Borromean windows of AABB and its parts, in soft-core wells

Particles move in the three-dimensional continuum at zero total momentum, with H = Σkᵢpᵢ² + gΣxᵢⱼ v(rᵢⱼ), p = −i∇ and v(r) = 1.5 exp(−(r/0.7)²) − exp(−r²). Here k = ħ²/2m is 1 for A and 1/2 for B, and x is 1.1 for AA, 1 for AB and 0 for BB. Like particles are bosons. For AAB, ABB and AABB, numbered as written, bound the critical g above which H has negative spectrum. Which can be bound while none of their parts is?

Bounds are rounded outwards (lower ones down, upper ones up), which can only narrow a proved window. The table's ratios come from the printed bounds, and are also rounded outwards.

Counting nodes at zero energy shows that p² + gv first binds at g₀ ∈ [7.2314, 7.2315]. So a pair binds at g₀(kᵢ + kⱼ)/x, which is in [13.148, 13.149] for AA and [10.847, 10.848] for AB.
If the kinetic energy T is at least Σaᵢⱼpᵢⱼ², with each pᵢⱼ conjugate to rᵢⱼ, then H ≥ 0 for g ≤ g₀ min(a/x). The naive shares (kᵢ + kⱼ)/(number of bodies − 1) drop each pair's overall motion, and Hall and Post's (kᵢ + kⱼ)(mᵢ + mⱼ)/Σm do not. Better still, take a simplex with squared edges Dᵢⱼ, put (Dⱼₗ − Dᵢₗ)/2Dᵢⱼ of each spectator's pₗ into pᵢⱼ, match T whenever pᵢ = −pⱼ and the rest vanish, and tune D until a is nearly proportional to x. Shares and their equations are exact rationals, used unrounded, and decimals of a/x are rounded down. In the other direction, a trial state has negative energy above g = ⟨T⟩/⟨−Σxv⟩.

AAB. For AA and AB, the naive a/x = (10/11, 3/4) gives 5.423, and Hall and Post's (10/11, 9/8) gives 6.574. Edges D₁₂ = 30 and D₁₃ = 24 give p₁₂ = (p₁ − p₂)/2 and p₁₃ = (p₁ − p₃)/2 − (1/8)p₂. Matching needs
a₁₂ + (25/32) a₁₃ = 2
(1/4) a₁₂ + (73/64) a₁₃ = 3/2
so T = (142/121) p₁₂² + (128/121) (p₁₃² + p₂₃²). Now a/x ≥ (1.066, 1.057), and nothing binds up to 7.643.

ABB. For AB, the naive a/x = 3/4 gives 5.423, and Hall and Post's 9/10 gives 6.508. Edges D₁₂ = 17 and D₂₃ = 21 give p₁₂ = (p₁ − p₂)/2 + (2/17)p₃ and p₂₃ = (p₂ − p₃)/2. Matching needs
1.1462 a₁₂ + (1/4) a₂₃ ≈ 1.5
0.7630 a₁₂ + a₂₃ ≈ 1
so T ≈ 1.308 (p₁₂² + p₁₃²) + 0.001811 p₂₃². Now a/x ≥ 1.308, and nothing binds up to 9.458.

AABB. For AA and AB, the naive a/x = (20/33, 1/2) gives 3.615, and Hall and Post's (20/33, 3/4) gives 4.382. Edges D₁₂ = 50, D₁₃ = 46 and D₃₄ = 49 give p₁₂ = (p₁ − p₂)/2, p₁₃ = (p₁ − p₃)/2 − (1/23)p₂ + (3/92)p₄ and p₃₄ = (p₃ − p₄)/2. Matching needs
a₁₂ + 1.1815 a₁₃ ≈ 2
(1/4) a₁₂ + 1.4327 a₁₃ + (1/4) a₃₄ ≈ 1.5
1.1347 a₁₃ + a₃₄ ≈ 1
so T ≈ 0.9619 p₁₂² + 0.8786 (p₁₃² + p₁₄² + p₂₃² + p₂₄²) + 0.003045 p₃₄². Now a/x ≥ (0.8744, 0.8786), and nothing binds up to 6.323.

Sums of correlated Gaussians (their number and time in brackets) give upper bounds. The last column is the critical g relative to the g at which one of the cluster's pairs first binds, so it is at most 1.
cluster | critical g ≥ | ≤, small basis | ≤, large basis | ratio
AAB | 7.643 | 9.262 (8, 0.1 s) | 9.151 (32, 1.0 s) | [0.704, 0.844]
ABB | 9.458 | 10.597 (8, 0.1 s) | 10.498 (32, 1.1 s) | [0.871, 0.968]
AABB | 6.323 | 7.985 (10, 0.3 s) | 7.944 (48, 7.7 s) | [0.582, 0.733]
AAB is bound with no bound part for 9.151 < g ≤ 10.847. ABB is bound with no bound part for 10.498 < g ≤ 10.847. AABB has negative spectrum before any pair does, but AAB is only excluded up to 7.643, so which of them binds first is undecided.